Stability against breakup of charges (−2, +2, −1, −1, +2) of masses (5, 1.5, 1.5, 1.5, 1) in a plane

Five point charges move in a continuous plane, with H = Σ pᵢ²/2mᵢ + Σᵢ<ⱼ qᵢqⱼ/rᵢⱼ and ħ = 1. Particles 1 to 5 have charges −2, +2, −1, −1, +2 and masses 5, 1.5, 1.5, 1.5, 1. E is the bottom of the spectrum, at zero total momentum, with identical particles symmetric in space. Labels such as 12 name groups of particles. Is there a bound state, and by how much?

All bounds are rounded outwards (lower ones down, upper ones up), with T rounded up. Percentages come from the printed numbers and, except the first trial function's, are rounded down.

By the HVZ theorem the continuum starts at the lowest breakup into two fragments. A trial energy proves binding only against lower bounds on those. A fragment with no attraction counts as 0, and a pair with attraction −g/r and ν = 1/mᵢ + 1/mⱼ has −2g²/ν. Triples are bounded below by a verified local energy (Barta) or by their pairs, and quadruples by a splitting into triples. Upper bounds come from Gaussians or from their own breakups. Rounded outwards:
12: g = 4, ν = 13/15, energy [−36.924, −36.923]
15: g = 4, ν = 1.2, energy [−26.667, −26.666]
23, 24: g = 2, ν = 4/3, energy −6
35, 45: g = 2, ν = 5/3, energy −4.8
123, 124: [−37.093, −36.923], not shown to be below its pair 12
125: [−37.675, −37.442], at least 1.4% below its pair 12
135, 145: [−26.771, −26.666], not shown to be below its pair 15
234: [−9.090, −9.050], at least 50% below its pair 23
235, 245: [−6.012, −6.000], not shown to be below its pair 23
345: [−7.381, −7.339], at least 52% below its pair 35
1234: [−37.017, −36.923]
1235, 1245: [−47.169, −43.138]
1345: [−26.767, −26.666]
2345: [−12.582, −10.800]

The breakups, up to symmetry, are:
fragments | their charges | energy
345 + 12 | 0, 0 | [−44.305, −44.262]
1235 + 4 | +1, −1 | [−47.169, −43.138]
123 + 45 | −1, +1 | [−41.893, −41.723]
125 + 34 | +2, −2 | [−37.675, −37.442]
1234 + 5 | −2, +2 | [−37.017, −36.923]
234 + 15 | 0, 0 | [−35.757, −35.716]
135 + 24 | −1, +1 | [−32.771, −32.666]
1345 + 2 | −2, +2 | [−26.767, −26.666]
2345 + 1 | +2, −2 | [−12.582, −10.800]
235 + 14 | +3, −3 | [−6.012, −6.000]
134 + 25 | −4, +4 | 0
The threshold is in [−47.169, −44.262]. If the lowest breakup has oppositely charged fragments, their 1/r tail binds them. So it's enough to get below the breakups whose fragments aren't oppositely charged, which lie at or above −44.305 (345 + 12).

A first trial function is exp(−Σ aᵢⱼrᵢⱼ²), with a₁₂ = 33, a₁₅ = 0.12, a₂₃ = a₂₄ = 0.038, a₃₅ = a₄₅ = 1.5 and the rest zero. Its kinetic energy is Σaν ≈ (33 × 13/15 + 0.12 × 1.2 + 2 × 0.038 × 4/3 + 2 × 1.5 × 5/3) ≈ 33.8. Each ⟨1/r⟩ is √(2π/Ω), where Ω is the pair's resistance in a network of conductances aᵢⱼ: Ω₁₂ = 0.03026, Ω₁₃ = Ω₁₄ = 5.555, Ω₁₅ = 5.156, Ω₂₃ = Ω₂₄ = 5.561, Ω₂₅ = 5.163, Ω₃₄ = 1.300, Ω₃₅ = Ω₄₅ = 0.6533. The potential energy is −4 × 14.41 + 4 × 1.064 − 4 × 1.104 − 4 × 1.063 + 4 × 1.103 + 2.198 − 4 × 3.101 ≈ −67.8. The total, about −34.0, is 28% short of −47.169.

Sums of such Gaussians, symmetrized and with every aᵢⱼ locally optimized as a random search adds terms, under a growing cap on their widths, give in ball arithmetic the upper bounds U. Margins are relative, and rounded down.
Gaussians | U | margin below −47.169 | below −44.262 (no proof) | seconds
1 | −35.0 | −25.8% | −21.0% | 0.08
4 | −43.2 | −8.42% | −2.40% | 0.4
12 | −45.0 | −4.60% | 1.66% | 1.2
35 | −45.970 | −2.55% | 3.85% | 2.6
100 | −46.164 | −2.14% | 4.29% | 7.4
300 | −46.199 | −2.06% | 4.37% | 36

U first passes −44.305 with 12 Gaussians, so the system is bound. But U doesn't get below −47.169, so no least binding energy is proved. A separate splitting of H into triples gives E ≥ −55.36, so the binding energy is at most 11.1.

In the last trial state (⟨1/r⟩ is rounded so as to raise the energy, and ⟨r⟩ is uncertified):
pairs | qᵢqⱼ | ⟨1/r⟩ | ⟨r⟩ | ⟨r⟩ of the pair alone
12 | −4 | 16.372 | 0.131 | 0.108
13, 14 | +2 | 3.6425 | 0.450 | –
15 | −4 | 7.0740 | 0.323 | 0.150
23, 24 | −2 | 4.0426 | 0.454 | 0.333
25 | +4 | 4.5333 | 0.365 | –
34 | +1 | 2.6885 | 0.586 | –
35, 45 | −2 | 4.4582 | 0.433 | 0.417
Its potential energy is thus V ≤ −92.395, and its kinetic energy is found to be T ≤ 42.313/m₁ + 35.749/m₂ + 3.3478/m₃ + 3.3478/m₄ + 9.4411/m₅. For other masses the same state, best dilated, gives E ≤ −V²/(4T). That proves binding if it's below each breakup whose fragments don't have opposite charges, since a 1/r tail binds any that do. For a fragment of three or more, lighter particles keep the lower bound, and ones f times as heavy at worst multiply it by f. For example:
change | T | E ≤ | those breakups ≥ | verdict
m₁ × 0.8 | 48.316 | −44.17 | −42.30 (12 + 345) | bound
m₁ × 1.25 | 44.508 | −47.95 | −46.10 (12 + 345) | bound
m₂ × 0.8 | 52.159 | −40.91 | −38.35 (12 + 345) | bound
m₂ × 1.25 | 41.434 | −51.50 | −51.02 (12 + 345) | bound
m₃ × 0.8 | 46.759 | −45.64 | −44.31 (12 + 345) | bound
m₃ × 1.25 | 45.754 | −46.64 | −46.15 (12 + 345) | bound
m₅ × 0.8 | 48.561 | −43.94 | −44.31 (12 + 345) | undecided
m₅ × 1.25 | 44.312 | −48.16 | −46.15 (12 + 345) | bound
m₃ and m₄ × 0.8 | 47.317 | −45.10 | −44.31 (12 + 345) | bound
m₃ and m₄ × 1.25 | 45.308 | −47.10 | −46.15 (12 + 345) | bound